He⁺ in a spherical cavity with a screening cloud: local-energy bounds

In atomic units, H = −½∇² − 2/r + 0.5 − (1/216)r² acts in the 3D continuum region r < 6, with ψ = 0 at r = 6. The terms after the first two are the potential of a uniform cloud of charge −2 that fills the ball. Bound E, the lowest level with ℓ = 3, from both sides. Levels are counted within that sector.

Bounds, including intermediate ones, are rounded outwards (lower ones down, upper ones up). Gaps and shortfalls come from the printed numbers.

The terms 0.5 − (1/216)r² are at least 1/3. Removing the wall at r = 6 lowers every level, to the Coulomb level n = 3 + 1 = 4, so E ≥ −2²/(2·4²) + 1/3 ≥ 0.2083. A share 0.43 of the kinetic energy holds −2/r above its level n = 4, −0.125/0.43. The other 0.57 sees the empty cavity, whose lowest level exceeds 0.6782, so E ≥ 0.57·0.6782 − 0.125/0.43 + 1/3 ≥ 0.4292. The tangent 2/r ≤ (115/32)/r² + 32/115 turns the empty cavity's Bessel order 7/2 into 9/4. That function's first positive zero exceeds 5.451, so E ≥ 5.451²/72 − 32/115 + 1/3 ≥ 0.4677.

Put r = 6x and write the radial function as r³ f(x). On 0 < x < 1,
  Hf = [−x f″ − 8f′ − (24 − 36x + 12x³)f]/(72x).
The boundary condition is f(1) = 0. If f > 0 inside, E lies between the extremes of the local energy e = Hf/f (Barta). For e to stay finite, f needs f′(0) = −3f(0) (the cusp) and f″(1) = −8f′(1).

For f = a₀ + a₁x + a₂x² + a₃x³ that means 3a₀ + a₁ = 0, a₀ + a₁ + a₂ + a₃ = 0 and 4a₁ + 9a₂ + 15a₃ = 0, so f = 1 − 3x + 3x² − x³ = (1 − x)(1 − 2x + x²). It has a multiple zero at an end, and gives no two-sided bound.

Degree 4 allows:
  f = (1 − x)(15 − 30x + 22x² − 6x³) = 15 − 45x + 52x² − 28x³ + 6x⁴,
  f′ = −45 + 104x − 84x² + 24x³,
  f″ = 104 − 168x + 72x²,
  72x·Hf = 684x − 2028x² + 2100x³ − 612x⁴ − 408x⁵ + 336x⁶ − 72x⁷,
  e = (57 − 112x + 63x² + 12x³ − 22x⁴ + 6x⁵)/(90 − 180x + 132x² − 36x³).
Expand both polynomials in x^j(1 − x)^(5 − j):
j | numerator | denominator | ratio
0 | 57 | 90 | 0.633
1 | 173 | 270 | 0.641
2 | 185 | 312 | 0.593
3 | 99 | 180 | 0.550
4 | 28 | 54 | 0.519
5 | 4 | 6 | 0.667
The denominators are positive, so f has no other zero and e is a weighted mean of the ratios. Rows 4 and 5, rounded outwards, prove 0.518 ≤ E ≤ 0.667. Subdivision sharpens that to 0.565 ≤ E ≤ 0.667, with e least near x = 0.78.

Degree 5 does better:
  f = (1 − x)(14 − 28x + 23x² − 10x³ + 2x⁴) = 14 − 42x + 51x² − 33x³ + 12x⁴ − 2x⁵,
  f′ = −42 + 102x − 99x² + 48x³ − 10x⁴,
  f″ = 102 − 198x + 144x² − 40x³,
  72x·Hf = 594x − 1746x² + 1932x³ − 852x⁴ − 132x⁵ + 324x⁶ − 144x⁷ + 24x⁸,
  e = (99 − 192x + 130x² − 12x³ − 34x⁴ + 20x⁵ − 4x⁶)/(168 − 336x + 276x² − 120x³ + 24x⁴).
Expand both polynomials in x^j(1 − x)^(6 − j):
j | numerator | denominator | ratio
0 | 99 | 168 | 0.5893
1 | 402 | 672 | 0.5982
2 | 655 | 1116 | 0.5869
3 | 568 | 984 | 0.5772
4 | 275 | 480 | 0.5729
5 | 70 | 120 | 0.5833
6 | 7 | 12 | 0.5833
Rows 4 and 1, rounded outwards, prove 0.5729 ≤ E ≤ 0.5983. Subdivision sharpens that to 0.5790 ≤ E ≤ 0.5921, with e least near x = 0.76.

The next level in the sector is Δ ≈ 0.725 higher. Polynomials fitted to flatten e about a numerical solution's energy, checked exactly, give:
degree | lower | upper | gap/Δ | seconds
5 | 0.5786 | 0.5845 | 0.0081 | 0.008
7 | 0.58092 | 0.58174 | 0.0011 | 0.01
9 | 0.581332 | 0.581344 | 1.7e-5 | 0.02
11 | 0.58133758 | 0.58133781 | 3.2e-7 | 0.02

At E ≈ 0.58134 the eigenfunction's series begins 1 − 3x + 3.67x² − 2.35x³ + 0.522x⁴ + 0.621x⁵, and f/14 begins 1 − 3x + 3.64x² − 2.36x³ + 0.857x⁴ − 0.143x⁵. The printed f of degree 5 has ⟨r⟩ ≈ 3.931, against 3.936 for the eigenfunction (both uncertified). Its bounds are 0.018 Δ apart, while its mean energy is only 1.2e-5 Δ above E (from unrounded values). The comparison bounds fall short of the best upper bound by 0.51 Δ (free atom), 0.21 Δ (shared kinetic energy) and 0.16 Δ (inverse-square tangent).

Local-energy bounds on the same level with ∂ψ/∂r = −σψ at r = 6:
σ | lower | upper
0 | 0.25693 | 0.25694
0.2 | 0.32116 | 0.32117
2 | 0.50568 | 0.50569
∞ (ψ = 0) | 0.58133 | 0.58134